The head of the 1 ← 0 band of ¹¹B⁷²Ge

For the ⁴Σ⁻ state of ¹¹B⁷²Ge, with electron spin ignored, let ρ = r/(1.992 Å) > 0 be the scaled bond length and z = 1 − 1/ρ. At rotational quantum number J, in cm⁻¹,

H_J = 0.445(−d²/dρ² + J(J + 1)/ρ²) + V, V = 229200z² − 237000z³ − 216000z⁴ − 40000z⁵ + 4200000z⁶.

The constant B = 0.445 belongs to the reduced mass 9.5478 u. V was fitted to CCSD(T)/def2-TZVPP energies from 1.74 to 2.43 Å (rms error 3 cm⁻¹ about its unrounded minimum) and made to keep a single well outside that range; the rounded numbers define H_J.

Its eigenvalues are E(v, J), v = 0, 1, …. The R branch has lines R(J) = E(1, J + 1) − E(0, J). Find a J at which they stop rising and turn back, and prove it. All claims are about this model, not about experiment.

Bounds, including derived ones, are rounded outwards (lower ones down, upper ones up). Widths come from the rounded bounds, not all of which are printed.

An uncertified grid solution has rotational constants B₀ = 0.443102 and B₁ = 0.439295. With m = J + 1 the lines are then near 630.36 + 0.882397m − 0.003807m², highest at J ≈ 114.9. The centrifugal term −4Dm³, with D = 0.445²/229200 = 8.64×10⁻⁷, moves this to 100.8, and the grid's own lines peak at J = 99. A proof needs opposite signs for

R(99) − R(98) = E(1, 100) − E(1, 99) − E(0, 99) + E(0, 98),
R(100) − R(99) = E(1, 101) − E(1, 100) − E(0, 100) + E(0, 99).

Upper bounds alone decide neither. Sharp lower bounds up to v = 1 need a rough one on v = 2. Sturm's theorem gives V ≥ 165000(z + 0.005)² − 16 on z < 1. This Kratzer potential has the exact levels 165000·1.005²·(1 − g/n²) − 16, with g = 165000/0.445 = 370786.517 and n = v + ½ + √(g + (J + ½)²). Hence E(2, 98) ≥ 5542 (n = 619.337715), E(2, 99) ≥ 5625.5 (n = 619.498190), E(2, 100) ≥ 5709.7 (n = 619.660244) and E(2, 101) ≥ 5794.6 (n = 619.823875).

At J = 100, the 2 functions ρ^(697.5 + k) exp(−680ρ), k = 0, 1, have Ritz values θ = 4705.22, 5296.87, rounded up. The residuals (H − θᵢ)φᵢ of the Ritz vectors have the Gram matrix

G ≈ [127.0, −39.83; −39.83, 479.8].

The distances to 5709.7 are d = 1004, 412.8. Lehmann's lower bounds are the eigenvalues of the matrix form of Temple's formula,

θᵢδᵢⱼ − Gᵢⱼ/√(dᵢdⱼ) ≈ [4705.09, 0.06; 0.06, 5295.70],

namely E(0, 100) ≥ 4705.08 and E(1, 100) ≥ 5295.70.

The table's first two rows take their upper bounds from ρ^697.5 to ρ^698.5, times exp(−680ρ), and each later row adds one power at either end. Widths of enclosures are relative to 2B = 0.89, the spacing of lines near the band's origin. Bounds that are not printed are kept to 7 decimals. Lehmann's times leave out optimizing the Kratzer potential and the exponents.

lower bounds | width of E(0, 100) | width of E(1, 100) | R(99) − R(98) | R(100) − R(99) | time
Kratzer | 4420% | 12100% | [−148, 148] | [−147, 148] | 200 ms
Lehmann, 2 functions | 16% | 131% | [−1.4, 1.4] | [−1.4, 1.4] | 20 ms
Lehmann, 4 functions | 0.13% | 128% | [−1.2, 1.2] | [−1.2, 1.2] | 20 ms
Lehmann, 6 functions | 0.0089% | 0.14% | [0.0019, 0.0047] | [−0.0083, −0.0056] | 30 ms
Lehmann, 8 functions | 2.2×10⁻⁵% | 0.0050% | [0.003245, 0.003325] | [−0.00704, −0.00693] | 30 ms
Lehmann, 10 functions | 1.1×10⁻⁵% | 7.9×10⁻⁵% | [0.0032886, 0.0032902] | [−0.0069809, −0.0069793] | 40 ms

Both signs are first decided with 6 functions. The last row gives

J | E(0, J) | E(1, J + 1) | R(J)
98 | [4535.6277096, 4535.6277097] | [5212.2245683, 5212.2245690] | [676.5968586, 676.5968594]
99 | [4619.9924073, 4619.9924074] | [5296.5925554, 5296.5925561] | [676.6001480, 676.6001488]
100 | [4705.1399456, 4705.1399457] | [5381.7331136, 5381.7331143] | [676.5931679, 676.5931687]

So the R branch of ¹¹B⁷²Ge turns back at J = 99, about 46.2 cm⁻¹ above the band's origin. The rigid estimate 114.9 is 16 lines too late, and the corrected one, 100.8, is 2 lines too late.

Gaps and ratios use the printed bounds unless stated. Intermediate decimals and uncertified values are each rounded from full precision, but the formula for the lines and both estimates of J use the printed constants.